Exactly solvable pieces for the spin-1/2 Heisenberg model on a modulated honeycomb lattice, J = (1/2, −1/2, 1, 1)

Spins 1/2 sit on an infinite honeycomb lattice with a periodic pattern of couplings. Its 2D cell has six sites (A1 to A4, B1, B2), and B2(−1,1) is B2 shifted by (−1,1) cells. Each cell's nine bonds form four symmetry classes:
class 1, J₁ = 1/2: A1–A2, A3–A4 (making dimers)
class 2, J₂ = −1/2: B1–B2(−1,1) (making dimers)
class 3, J₃ = 1: A1–B2, A2–B1, A3–B1, A4–B2 (making three-site paths)
class 4, J₄ = 1: A1–A3(1,0), A2–A4(0,1) (making dimers)
H = Σ J Sᵢ·Sⱼ counts each bond once, with ħ = 1. Bound the ground-state energy per site, e.

Decimal bounds are rounded outwards (lower ones down, upper ones up). Gaps and percentages come from the printed numbers.

Let cₖ be the mean of ⟨S·S⟩ over class k. The classes have 1/3, 1/6, 2/3 and 1/3 bonds per site, so e = (1/6)c₁ − (1/12)c₂ + (2/3)c₃ + (1/3)c₄. An operator inequality on a small piece, averaged over its symmetry copies, constrains c₁, c₂, c₃ and c₄ in any state. Minimizing e under such constraints gives a lower bound. A piece's sites are numbered as listed, and a sum of spins shares its letter with its quantum number.

Single bonds allow −3/4 ≤ c₁, c₂, c₃, c₄ ≤ 1/4, so e ≥ −43/48, with the optimum c = (−3/4, 1/4, −3/4, −3/4).

Stars.
(a) On the two-arm star {A1, B2, A3(1,0)}, K = S₂+S₃ and T = S₁+K give S₁·K = (1/2)T(T+1) − (1/2)K(K+1) − 3/8, with minimum −1 at (K, T) = (1, 1/2) (next 0 at (0, 1/2), then 1/2 at (1, 3/2)). Its bonds 1–2 (class 3) and 1–3 (class 4) give c₃ + c₄ ≥ −1, which the last optimum's −3/2 violates.
(b) The two-arm star {B1, A2, A3} has the levels of (a). Its two bonds of class 3 give 2c₃ ≥ −1, which the last optimum's −3/2 violates.
(c) On the three-arm star {A1, A2, B2, A3(1,0)}, K = S₂+S₃+S₄ and T = S₁+K give S₁·K = (1/2)T(T+1) − (1/2)K(K+1) − 3/8, with minimum −5/4 at (K, T) = (3/2, 1) (next −3/4 at (1/2, 0), then 1/4 at (1/2, 1)). Its bonds 1–2 (class 1), 1–3 (class 3) and 1–4 (class 4) give c₁ + c₃ + c₄ ≥ −5/4, which the last optimum's −9/4 violates.
By c₂ ≤ 1/4, (a), (b) and (c), e = (1/12)(−c₂) + (1/6)(c₃ + c₄) + (1/6)(2c₃) + (1/6)(c₁ + c₃ + c₄) ≥ −1/48 − 1/6 − 1/6 − 5/24 = −9/16, now at c = (−1/4, 1/4, −1/2, −1/2).

Trial states give upper bounds.
Point the spins in a plane, with A1 at 0°, A2 at 150°, A3 at 150°, A4 at 0°, B1 at 345°, B2 at 165°, and turn them by 60° and 300° per cell along the two axes. Then c₁ = (1/4)cos 150°, c₂ = (1/4)cos 60°, c₃ = (1/4)cos 165° and c₄ = (1/4)cos 150°, so e ≤ −0.2796.
Put A2, A3 and B2 down and A1, A4 and B1 up in every cell. Then 2 of 2, 1 of 1, 4 of 4 and 2 of 2 bonds are antiparallel, so c = (−1/4, −1/4, −1/4, −1/4) and e ≤ −13/48 < −0.2708.
On each antiparallel bond of class 3 or 4, with i up and j down, now apply exp(−2iθ SˣᵢSʸⱼ), and write s = sin θ, u = cos θ. These gates commute, and a partner of spin S shortens a site's mean spin by u^(2S). Summing 2S over a site's partners gives m = 2. With g = uᵐ⁻¹, a gated bond's ⟨S·S⟩ is multiplied by gᵢgⱼ + s(gᵢ + gⱼ), and any other's by u^(2S) for each partner that its ends don't share:
  c₁ = −(1/4)u⁴
  c₂ = −(1/4)u⁴
  c₃ = −(1/4)u² − (1/2)su
  c₄ = −(1/4)u² − (1/2)su
At s = 0.5, c ≈ (−0.140625, −0.140625, −0.4040, −0.4040) and e ≤ −0.4157.
Or isolate the bonds {A1, A3(1,0)}, {A2, B1} and {A4, B2}, repeated in every cell. Rotation-averaged ground states make all other bonds vanish. So e ≤ (−3 × 3/4)/6 = −3/8 = −0.375.

Each row keeps the pieces above it, except in the last column. Gaps run from the exact fractions above to the −0.4157 of the gated state, relative to its magnitude.
pieces added | inequalities kept for these pieces (the strongest for each left side) | e ≥ | gap | e ≥ from these and single bonds
single bonds | 8 | −0.8959 | 115% | −0.8959
stars | 7 | −0.5625 | 35% | −0.5625
Of the inequalities kept in all rows together, four aren't printed above, as no bound in the table needs them.

So −0.5625 ≤ e ≤ −0.4157. The gated state leaves slack 0.3906 in c₂ ≤ 1/4, 0.1920 in (a), 0.1920 in (b) and 0.3014 in (c). Multiplied by 1/12, 1/6, 1/6 and 1/6, that is 22%, 22%, 22% and 34% of the gap of 0.1468. With e ≤ −0.4157, the inequalities above force −0.500 ≤ c₃ ≤ −0.123; c₄ ≤ 0.191.

Varying J₄ alone also uses:
  c₁ + c₃ ≥ −1, from equal weights on the two-arm star {A1, A2, B2}
The bound is then a broken line:
J₄ | optimal c | e ≥
0 to 1/2 | (−1/2, 1/4, −1/2, −1/4) | −7/16 − (1/12)J₄
1/2 to 2 | (−1/4, 1/4, −1/2, −1/2) | −19/48 − (1/6)J₄